Testing second-order perturbation theory for a quadratic-plus-quartic potential on the line

(a) A particle on the line has H = −d²/dx² + V with V = x⁴/2 + 3x²/5 (ħ²/2m = 1). E₀ is its lowest energy. Let C be the energy through second order in P = x⁴/2 − 2x²/5. First order is too high and the second-order term is negative, which suggests E₀ ≥ C. Prove or refute this.
(b) As in (a), with V = x⁴ + 3x²/5 and P = x⁴ − 2x²/5.

Bounds are rounded outwards (lower ones down, upper ones up), and in the proof C is rounded towards E₀. Gaps and percentages come from the rounded numbers as printed.

(a) The ground state has no node, so work among even states. By symmetry all formulas are written for x > 0.

Without P the state is φ = e^(−x²/2), at energy 1. Averaging over the normalized φ², ⟨xⁿ⁺²⟩/⟨xⁿ⟩ = (n + 1)/2, so ⟨x²⟩ = 1/2, ⟨x⁴⟩ = 3/4, ⟨x⁶⟩ = 15/8 and ⟨x⁸⟩ = 105/16. Then the first order is ⟨x⁴/2 − 2x²/5⟩ = 3/8 − 1/5 = 7/40. The correction gφ solves −g″ + 2xg′ = −x⁴/2 + 2x²/5 + 7/40, and matching powers gives g = −x⁴/16 − 7x²/80. The second order is
  ⟨g(P − 7/40)⟩ = ⟨−x⁸/32 − 3x⁶/160 + 147x⁴/3200 + 49x²/3200⟩ = −105/512 − 9/256 + 441/12800 + 49/6400 = −317/1600
so C = 1 + 7/40 − 317/1600 = 1563/1600 < 0.9769.

For real W(x), integrating ‖ψ′ + Wψ‖² by parts gives H = A†A + U, with A = d/dx + W and U = V + W′ − W² (W(0) = 0 leaves no boundary term). As A†A ≥ 0, E₀ ≥ inf U, and a number lies under U if the difference can be written with no negative term. With W = bx² + ax, U = (1/2 − b²)x⁴ − 2abx³ + (3/5 − a²)x² + 2bx + a, and inf U is largest near a = 1.02 and b = 0.191. For W = x²/6 + 31x/30,
  W′ = x/3 + 31/30 and W² = x⁴/36 + 31x³/90 + 961x²/900
  U = 17x⁴/36 − 31x³/90 − 421x²/900 + x/3 + 31/30
  U − 1 = (x − 9/10)²(17x²/36 + 1100x/2187 + 10/243) + 113x³/43740 + 451x²/32400 ≥ 0
so E₀ ≥ 1. That exceeds C, so the claim is true here.

Upper bound. The mean energy of any trial state is at least E₀. The state ψ = e^(−ax²/2) has ⟨xⁿ⁺²⟩/⟨xⁿ⟩ = (n + 1)/(2a), and kinetic energy a/2. So ⟨H⟩ = a/2 + 3/(8a²) + 3/(10a), which has a minimum near a = 1.32, and a = 4/3 gives E₀ ≤ 2/3 + 27/128 + 9/40 = 2117/1920 < 1.1027.

A more flexible state does better. Take ψ = (1 + 3x²/8)φ with φ = e^(−15x²/16), so that ψ′/φ = −45x³/64 − 9x/8. Averaging over the normalized φ², ⟨xⁿ⁺²⟩/⟨xⁿ⟩ = 4(n + 1)/15, so ⟨x²⟩ = 4/15, ⟨x⁴⟩ = 16/75, ⟨x⁶⟩ = 64/225 and ⟨x⁸⟩ = 1792/3375. Then
  norm = ⟨9x⁴/64 + 3x²/4 + 1⟩ = 3/100 + 1/5 + 1 = 123/100
  kinetic = ⟨2025x⁶/4096 + 405x⁴/256 + 81x²/64⟩ = 9/64 + 27/80 + 27/80 = 261/320
  potential = ⟨9x⁸/128 + 147x⁶/320 + 19x⁴/20 + 3x²/5⟩ = 14/375 + 49/375 + 76/375 + 4/25 = 199/375
and E₀ ≤ (261/320 + 199/375)/(123/100) = 32311/29520 < 1.0946.

So 1.0000 ≤ E₀ ≤ 1.0946, a gap of 8.7% of the zero-point energy. Numerically (uncertified) E₀ ≈ 1.09353. On the same scale the lower bound misses it by 8.6%, and the upper bounds 1.1027 and 1.0946 by 0.84% and 0.098%. C ≈ 0.97688 lies below the numerical E₀ by 11% of that scale.

(b) Without P the state is φ = e^(−x²/2), at energy 1. Averaging over the normalized φ², ⟨xⁿ⁺²⟩/⟨xⁿ⟩ = (n + 1)/2, so ⟨x²⟩ = 1/2, ⟨x⁴⟩ = 3/4, ⟨x⁶⟩ = 15/8 and ⟨x⁸⟩ = 105/16. Then the first order is ⟨x⁴ − 2x²/5⟩ = 3/4 − 1/5 = 11/20. The correction gφ solves −g″ + 2xg′ = −x⁴ + 2x²/5 + 11/20, and matching powers gives g = −x⁴/8 − 11x²/40. The second order is
  ⟨g(P − 11/20)⟩ = ⟨−x⁸/8 − 9x⁶/40 + 143x⁴/800 + 121x²/800⟩ = −105/128 − 27/64 + 429/3200 + 121/1600 = −413/400
so C = 1 + 11/20 − 413/400 = 207/400 = 0.5175.

With W = ax, U = x⁴ + (3/5 − a²)x² + a, and inf U is largest near a = 1.20. For W = x,
  W′ = 1 and W² = x²
  U = x⁴ − 2x²/5 + 1
  U − 24/25 = x⁴ − 2x²/5 + 1/25 = (x² − 1/5)² ≥ 0
so E₀ ≥ 24/25 = 0.96. That exceeds C, so the claim is true here.

Upper bound. The state ψ = e^(−ax²/2) has ⟨xⁿ⁺²⟩/⟨xⁿ⟩ = (n + 1)/(2a), and kinetic energy a/2. So ⟨H⟩ = a/2 + 3/(4a²) + 3/(10a), which has a minimum near a = 1.58, and a = 3/2 gives E₀ ≤ 3/4 + 1/3 + 1/5 = 77/60 < 1.2834.

A more flexible state does better. Take ψ = (1 + x²/2)φ with φ = e^(−9x²/8), so that ψ′/φ = −9x³/8 − 5x/4. Averaging over the normalized φ², ⟨xⁿ⁺²⟩/⟨xⁿ⟩ = 2(n + 1)/9, so ⟨x²⟩ = 2/9, ⟨x⁴⟩ = 4/27, ⟨x⁶⟩ = 40/243 and ⟨x⁸⟩ = 560/2187. Then
  norm = ⟨x⁴/4 + x² + 1⟩ = 1/27 + 2/9 + 1 = 34/27
  kinetic = ⟨81x⁶/64 + 45x⁴/16 + 25x²/16⟩ = 5/24 + 5/12 + 25/72 = 35/36
  potential = ⟨x⁸/4 + 23x⁶/20 + 8x⁴/5 + 3x²/5⟩ = 140/2187 + 46/243 + 32/135 + 2/15 = 1364/2187
and E₀ ≤ (35/36 + 1364/2187)/(34/27) = 13961/11016 < 1.2674.

So 0.9600 ≤ E₀ ≤ 1.2674, a gap of 24% of the zero-point energy. Numerically (uncertified) E₀ ≈ 1.26618. On the same scale the lower bound misses it by 24%, and the upper bounds 1.2834 and 1.2674 by 1.4% and 0.096%. C = 0.5175 lies below the numerical E₀ by 59% of that scale.